3 bosons with inverse-square, Coulomb and linear forces in 3D

In the 3D continuum (ħ = 1), 3 bosons have H = Σ pᵢ²/2 + Σ (4/(3rᵢⱼ²) − 1/rᵢⱼ + rᵢⱼ/2), with 3 pairs. Bound the lowest energy E at zero total momentum.

Final and intermediate bounds are rounded outwards (lower ones down, upper ones up), with their coefficients rounded in the safe direction. Gaps come from the printed numbers.

1. Hall and Post's identity. At zero total momentum Σ pᵢ² = Σ (pᵢ − pⱼ)²/3, so H is 2/3 of a sum over pairs of h = −∇² + 2/r² − 3/(2r) + 3r/4.

2. A Coulomb envelope. Positive powers of r are convex in 1/r, so they lie above their tangents, and −∇² − g/r ≥ −g²/(2ℓ + 2)² at angular momentum ℓ. The term 2/r² acts as ℓ = 1.
Touching at r = 1.9, h ≥ −∇² + 2/r² + 2.85 − 4.2075/r ≥ 2.85 − 4.2075²/16 ≥ 1.7435.
So E ≥ 2·1.7435 = 3.487.

3. Local energies. If φu > 0 and Q = r(h − ε)(φu)/φ ≥ 0, then h ≥ ε at that angular momentum, by Barta's inequality. The polynomial u is the series solution of Q = 0, cut off and rounded down.
ε = 1.83, φ = r·exp(−1.3r): Q = −ru″ − (4 − 2.6r)u′ + (3.7 − 3.52r + 0.75r²)u.
Then u = 1 + 0.92r gives Q ≥ 0.02 + 2.27r − 2.49r² + 0.69r³ ≥ 0, as 2.49² ≤ 4·2.27·0.69.
ε = 1.91, φ = r·exp(−1.6r): Q = −ru″ − (4 − 3.2r)u′ + (4.9 − 4.47r + 0.75r²)u.
Then u = 1 + 1.22r + 0.541r² gives Q ≥ 0.02 + 0.002r + 1.409r² − 1.504r³ + 0.4057r⁴ ≥ 0, as 1.504² ≤ 4·1.409·0.4057.
ε = 1.96, φ = r·exp(−1.9r): Q = −ru″ − (4 − 3.8r)u′ + (6.1 − 5.57r + 0.75r²)u.
Then u = 1 + 1.52r + 0.947r² + 0.292r³ gives Q ≥ 0.02 + 0.008r + 0.0015r² + 0.9752r³ − 0.9162r⁴ + 0.219r⁵ ≥ 0, as 0.9162² ≤ 4·0.9752·0.219.
ε = 1.98, φ = r·exp(−2.1r): Q = −ru″ − (4 − 4.2r)u′ + (6.9 − 6.39r + 0.75r²)u.
Then u = 1 + 1.72r + 1.27r² + 0.510r³ + 0.111r⁴ gives Q ≥ 0.02 + 0.002r + 0.0102r² + 0.0117r³ + 0.3243r⁴ − 0.3268r⁵ + 0.08325r⁶ ≥ 0, as 0.3268² ≤ 4·0.3243·0.08325.
The first polynomial gives E ≥ 2·1.83 = 3.66, and the last E ≥ 2·1.98 = 3.96.

4. A trial state. With all 3 in exp(−r²/2), the relative motion has the oscillator energy 3, half of it kinetic, and Σ⟨1/rᵢⱼ²⟩ = 3, Σ⟨1/rᵢⱼ⟩ = 3·√(2/π) ≥ 2.3936 and Σ⟨rᵢⱼ⟩ = 3·2√(2/π) ≤ 4.7874.

5. The upper bound. Stretching that state by t gives ⟨H⟩ ≤ 11/(2t²) − 2.3936/t + 2.3937t. At t = 1.46, E ≤ 4.436.

Result: 3.96 ≤ E ≤ 4.436. Relative to the trial state's kinetic energy, (3/2)/1.46² ≈ 0.704, the gaps are 135% (Coulomb envelope), 110% (first polynomial) and 67.6% (last polynomial). The pair's numerical solution, which guided each ε, would give 4.044 (uncertified).

Second case. 3 bosons have H = Σ pᵢ²/2 + Σ (4/(3rᵢⱼ²) − 4/rᵢⱼ + rᵢⱼ), with 3 pairs.

1. Hall and Post's identity. At zero total momentum Σ pᵢ² = Σ (pᵢ − pⱼ)²/3, so H is 2/3 of a sum over pairs of h = −∇² + 2/r² − 6/r + 3r/2.

2. A Coulomb envelope. The term 2/r² acts as ℓ = 1.
Touching at r = 1, h ≥ −∇² + 2/r² + 3 − 7.5/r ≥ 3 − 7.5²/16 ≥ −0.5157.
So E ≥ 2(−0.5157) ≥ −1.032.

3. Local energies.
ε = −0.33, φ = r·exp(−2.3r): Q = −ru″ − (4 − 4.6r)u′ + (3.2 − 4.96r + 1.5r²)u.
Then u = 1 + 0.8r gives Q ≥ 1.28r − 2.47r² + 1.2r³ ≥ 0, as 2.47² ≤ 4·1.28·1.2.
ε = −0.24, φ = r·exp(−2.7r): Q = −ru″ − (4 − 5.4r)u′ + (4.8 − 7.05r + 1.5r²)u.
Then u = 1 + 1.2r + 0.519r² gives Q ≥ 1.136r² − 1.859r³ + 0.7785r⁴ ≥ 0, as 1.859² ≤ 4·1.136·0.7785.
ε = −0.21, φ = r·exp(−3r): Q = −ru″ − (4 − 6r)u′ + (6 − 8.79r + 1.5r²)u.
Then u = 1 + 1.5r + 0.92r² + 0.27r³ gives Q ≥ 0.01r + 0.015r² + 0.643r³ − 0.994r⁴ + 0.405r⁵ ≥ 0, as 0.994² ≤ 4·0.643·0.405.
ε = −0.178, φ = r·exp(−3.3r): Q = −ru″ − (4 − 6.6r)u′ + (7.2 − 10.712r + 1.5r²)u.
Then u = 1 + 1.8r + 1.412r² + 0.6124r³ + 0.1467r⁴ gives Q ≥ 0.008r + 0.001856r³ + 0.48709r⁴ − 0.65286r⁵ + 0.22005r⁶ ≥ 0, as 0.65286² ≤ 4·0.48709·0.22005.
The first polynomial gives E ≥ 2(−0.33) = −0.66, and the last E ≥ 2(−0.178) = −0.356.

4. A trial state. As in the last case.

5. The upper bound. Stretching that state by t gives ⟨H⟩ ≤ 11/(2t²) − 9.5744/t + 4.7874t. At t = 0.85, E ≤ 0.418.

Result: −0.356 ≤ E ≤ 0.418. Relative to the trial state's kinetic energy, (3/2)/0.85² ≈ 2.08, the gaps are 69.7% (Coulomb envelope), 51.8% (first polynomial) and 37.2% (last polynomial). The pair's numerical solution would give −0.322 (uncertified).

Third case. 3 bosons have H = Σ pᵢ²/2 + Σ (4/(3rᵢⱼ²) − 2/rᵢⱼ + 4rᵢⱼ), with 3 pairs.

1. Hall and Post's identity. At zero total momentum Σ pᵢ² = Σ (pᵢ − pⱼ)²/3, so H is 2/3 of a sum over pairs of h = −∇² + 2/r² − 3/r + 6r.

2. A Coulomb envelope. The term 2/r² acts as ℓ = 1.
Touching at r = 0.95, h ≥ −∇² + 2/r² + 11.4 − 8.415/r ≥ 11.4 − 8.415²/16 ≥ 6.9742.
So E ≥ 2·6.9742 ≥ 13.948.

3. Local energies.
ε = 7.3, φ = r·exp(−2.8r): Q = −ru″ − (4 − 5.6r)u′ + (8.2 − 15.14r + 6r²)u.
Then u = 1 + 2.0r gives Q ≥ 0.2 + 12.4r − 24.3r² + 12r³ ≥ 0, as 24.3² ≤ 4·12.4·12.
ε = 7.7, φ = r·exp(−3.3r): Q = −ru″ − (4 − 6.6r)u′ + (10.2 − 18.59r + 6r²)u.
Then u = 1 + 2.55r + 2.42r² gives Q ≥ 0.05r + 15.22r² − 29.69r³ + 14.52r⁴ ≥ 0, as 29.69² ≤ 4·15.22·14.52.
ε = 7.85, φ = r·exp(−3.8r): Q = −ru″ − (4 − 7.6r)u′ + (12.2 − 22.29r + 6r²)u.
Then u = 1 + 3.05r + 3.81r² + 2.35r³ gives Q ≥ 0.1095r² + 15.62r³ − 29.53r⁴ + 14.1r⁵ ≥ 0, as 29.53² ≤ 4·15.62·14.1.
ε = 7.95, φ = r·exp(−4.3r): Q = −ru″ − (4 − 8.6r)u′ + (14.2 − 26.44r + 6r²)u.
Then u = 1 + 3.55r + 5.45r² + 4.62r³ + 2.21r⁴ gives Q ≥ 0.108r² + 0.122r³ + 17.95r⁴ − 30.72r⁵ + 13.26r⁶ ≥ 0, as 30.72² ≤ 4·17.95·13.26.
The first polynomial gives E ≥ 2·7.3 = 14.6, and the last E ≥ 2·7.95 = 15.9.

4. A trial state. As in the last case.

5. The upper bound. Stretching that state by t gives ⟨H⟩ ≤ 11/(2t²) − 4.7872/t + 19.150t. At t = 0.73, E ≤ 17.743.

Result: 15.9 ≤ E ≤ 17.743. Relative to the trial state's kinetic energy, (3/2)/0.73² ≈ 2.81, the gaps are 135% (Coulomb envelope), 112% (first polynomial) and 65.6% (last polynomial). The pair's numerical solution would give 16.177 (uncertified).